Gap of a frustration-free condensate with 3 modes

N bosons with annihilators a, b, c have the Hamiltonian H/N, where H = B₁†B₁ + B₂†B₂ + 2B₃†B₃ + 2B₄†B₄ + 2B₅†B₅ + B₆†B₆ and
B₁ = 4a² − c²
B₂ = ab − ac
B₃ = 2ab − c²
B₄ = 2ac − b²
B₅ = b² − bc
B₆ = bc − c²
Bound the least nonzero level Δ as N → ∞.

All bounds are rounded outwards (lower ones down, upper ones up). The percentage width comes from the printed bounds.

H is a sum of positive terms hᵢⱼ, one for each pair of particles. On monomials in the creation operators it acts by differentiation, and is an integer matrix. Two particles: H = [[32,0,0,0,0,−8], [0,9,−1,0,0,−8], [0,−1,9,−8,0,0], [0,0,−4,8,−2,0], [0,0,0,−4,3,−2], [−8,−4,0,0,−1,8]] on a²,ab,ac,b²,bc,c². So a pair term has norm at most 34.538.

Upper bounds. A condensate φ on which every B vanishes has zero energy. Move one boson to an eigenvector of the weighted sum of ∇B∇Bᵀ/|φ|². That state is an eigenstate of H/N up to an error of order 1/√N, so each nonzero eigenvalue x is at least Δ. For example, by amplitudes a:b:c,
1:2:2 has [[128,−16,−48], [−16,53,−45], [−48,−45,69]]/9, x(9x² − 250x + 1632) = 0, so Δ ≤ (125 − √937)/9 ≤ 10.4878.

Lower bounds. H² sums products of pair terms that coincide (≥ 0), share one particle (T) or are disjoint (R ≥ 0). If T + tR ≥ κH for n particles and some fixed t, averaging over the n-subsets of N particles gives T + tR(n − 3)/(N − 3) ≥ κH(N − 2)/(n − 2). For large N the left side is at most H², so Δ ≥ κ/(n − 2). For n = 3, κ is the least generalized eigenvalue away from the zero mode. On the class of connected states on which H acts:
a³,a²b,a²c,ab²,abc,ac²,b³,b²c,bc²,c³: H = [[96,0,0,0,0,−8,0,0,0,0], [0,50,−2,0,0,−8,0,0,−8,0], [0,−2,50,−8,0,0,0,0,0,−24], [0,0,−8,26,−3,0,0,0,−8,0], [0,0,0,−6,21,−4,−24,0,0,−24], [−24,−8,0,0,−2,26,0,−8,0,0], [0,0,0,0,−4,0,24,−4,0,0], [0,0,0,0,0,−8,−12,14,−6,0], [0,−8,0,−8,0,0,0,−6,14,−6], [0,0,−8,0,−4,0,0,0,−2,24]], T = [[6144,0,0,0,8,−656,0,64,0,0], [0,1316,−164,8,8,−472,0,96,−192,96], [0,−164,1444,−472,72,8,0,0,112,−816], [0,8,−472,490,−101,8,48,32,−184,312], [48,16,144,−202,412,−130,−672,88,72,−672], [−1968,−472,8,8,−65,614,144,−184,80,24], [0,0,0,16,−112,48,408,−108,20,96], [192,96,0,32,44,−184,−324,202,−102,24], [0,−192,112,−184,36,80,60,−102,172,−162], [0,32,−272,104,−112,8,96,8,−54,390]], κ = 3.7395
So Δ ≥ 3.73.

Lower bounds on Δ as n grows. Knabe's version uses only the n-particle gap ε and the pair term's norm, and the other columns are κ/(n − 2):
n | largest matrix | gap ε of H ≥ | Knabe (ε − 34.538)/(n − 2) | t = 0 | t = 1 | t = 100 | seconds
3 | 10 | 9.679 | none | 3.73 | 3.73 | 3.73 | 0.02
4 | 15 | 21.41 | none | 4.90 | 6.55 | 10.390 | 0.03
5 | 21 | 34.98 | 0.147 | 5.52 | 8.05 | 10.448 | 0.03
7 | 36 | 60 | 5.0924 | 6.36 | 9.22 | 10.469 | 0.04
10 | 66 | 92.03 | 7.1865 | 6.83 | 9.76 | 10.477 | 0.04
15 | 136 | 144.6 | 8.46 | 7.17 | 10.06 | 10.4819 | 0.1
25 | 351 | 249.7 | 9.35 | 7.42 | 10.25 | 10.4845 | 0.6

So 10.4845 ≤ Δ ≤ 10.4878, a width of 0.031% of the upper bound. A worst state (uncertified) at n = 25, t = 100 has mean composition 11:45:44%, against 11:44:44% (100% in all before rounding) for the best condensate above.